Ranking 4 shapes of H₆⁵⁺

Shape I: Sites 1–6 are fixed at (0,2,1), (1,1,0), (1,1,2), (2,0,3), (2,2,1) and (3,3,2), in units of 1.1/√3.
Shape II: Sites 1–6 are fixed at (0,2,1), (1,1,0), (1,3,2), (2,0,1), (2,2,1) and (3,3,2), in units of 1.1/√3.
Shape III: Sites 1–6 are fixed at (0,1,1), (0,3,1), (1,0,0), (1,2,0), (2,1,1) and (3,2,2), in units of 1.1/√3.
Shape IV: Sites 1–6 are fixed at (0,2,2), (1,1,1), (1,1,3), (2,0,2), (2,2,0) and (2,2,4), in units of 1.1/√3.
Each site holds a proton. An electron in ℝ³ has H = −½Δ − Σ Zᵢ/rᵢ in atomic units, Zᵢ being the 6 charges and rᵢ its distances to them. How do I, II, III and IV rank by the ground energy E, and by E + U with the nuclear repulsion U?

Bounds are rounded outwards (lower ones down, upper ones up). Differences and the percentage come from the printed bounds.

First, each one's point group, its repulsion, and the upper bound from an atomic orbital exp(−Zᵢrᵢ) on the best site:
I (C₂): U = 6/1.1 + 2/√(4.84/3) + 2/√(9.68/3) + 3/√(13.31/3) + 2/2.2 is in [10.4759, 10.4760]. Site 3 feels the potential 3/1.1 + 1/1.27 + 1/1.80 ≈ 4.07, and gives E ≤ −3.75.
II (C₁): U = 6/1.1 + 3/√(4.84/3) + 2/√(9.68/3) + 3/√(13.31/3) + 1/2.2 is in [10.8086, 10.8087]. Site 5 feels the potential 3/1.1 + 2/1.27 ≈ 4.30, and gives E ≤ −3.88.
III (C₁): U = 6/1.1 + 3/√(4.84/3) + 2/√(9.68/3) + 3/√(13.31/3) + 1/2.2 is in [10.8086, 10.8087]. Site 4 feels the potential 3/1.1 + 1/1.27 + 1/1.80 ≈ 4.07, and gives E ≤ −3.75.
IV (C₂v): U = 6/1.1 + 1/√(4.84/3) + 5/√(9.68/3) + 2/√(13.31/3) + 1/√(19.36/3) is in [10.3685, 10.3686]. Site 2 feels the potential 3/1.1 + 1/1.27 + 1/2.11 ≈ 3.99, and gives E ≤ −3.69.

By Lieb's monotonicity theorem, E can't fall if none of the 15 distances shrinks.
E(III) ≤ E(I): sending III's sites 1–6 to I's 1, 4, 2, 3, 5, 6 stretches R₁₂ from 1.27 to 2.2.

Write E = −k²/2. Relative to −½Δ + k²/2, each k/rᵢ has the eigenvalue 1/n on the nth shell of Sturmians (hydrogen orbitals with exponent k) about its site. Raising these to 1/(N+1) past shell N can only strengthen the attraction, and dropping them only weaken it, so finite matrices enclose E (Birman–Schwinger). The table has these enclosures, and how many of the 6 pairs they order.
N | I | II | III | IV | by E | by E+U | time
2 | [−4.94, −3.45] | [−4.96, −3.52] | [−5.01, −3.58] | [−4.87, −3.39] | 0 | 0 | 40 ms
4 | [−4.64, −4.52] | [−4.695, −4.600] | [−4.74, −4.63] | [−4.58, −4.46] | 2 | 4 | 70 ms
6 | [−4.623, −4.599] | [−4.679, −4.658] | [−4.723, −4.701] | [−4.561, −4.537] | 6 | 6 | 0.3 s
8 | [−4.6185, −4.6087] | [−4.6749, −4.6654] | [−4.7190, −4.7095] | [−4.556, −4.545] | 6 | 6 | 2.2 s

With the best bounds above, the differences in E are II − III in [0.034, 0.054], I − II in [0.046, 0.067] and IV − I in [0.052, 0.074]. So III < II < I < IV. The widest enclosure is 7.2% of the least difference between III and IV, 0.1535. The single orbitals wrongly put II below III. The differences in E + U are I − IV in [0.033, 0.055], III − I in [0.222, 0.242] and II − III in [0.034, 0.054]. So IV < I < III < II.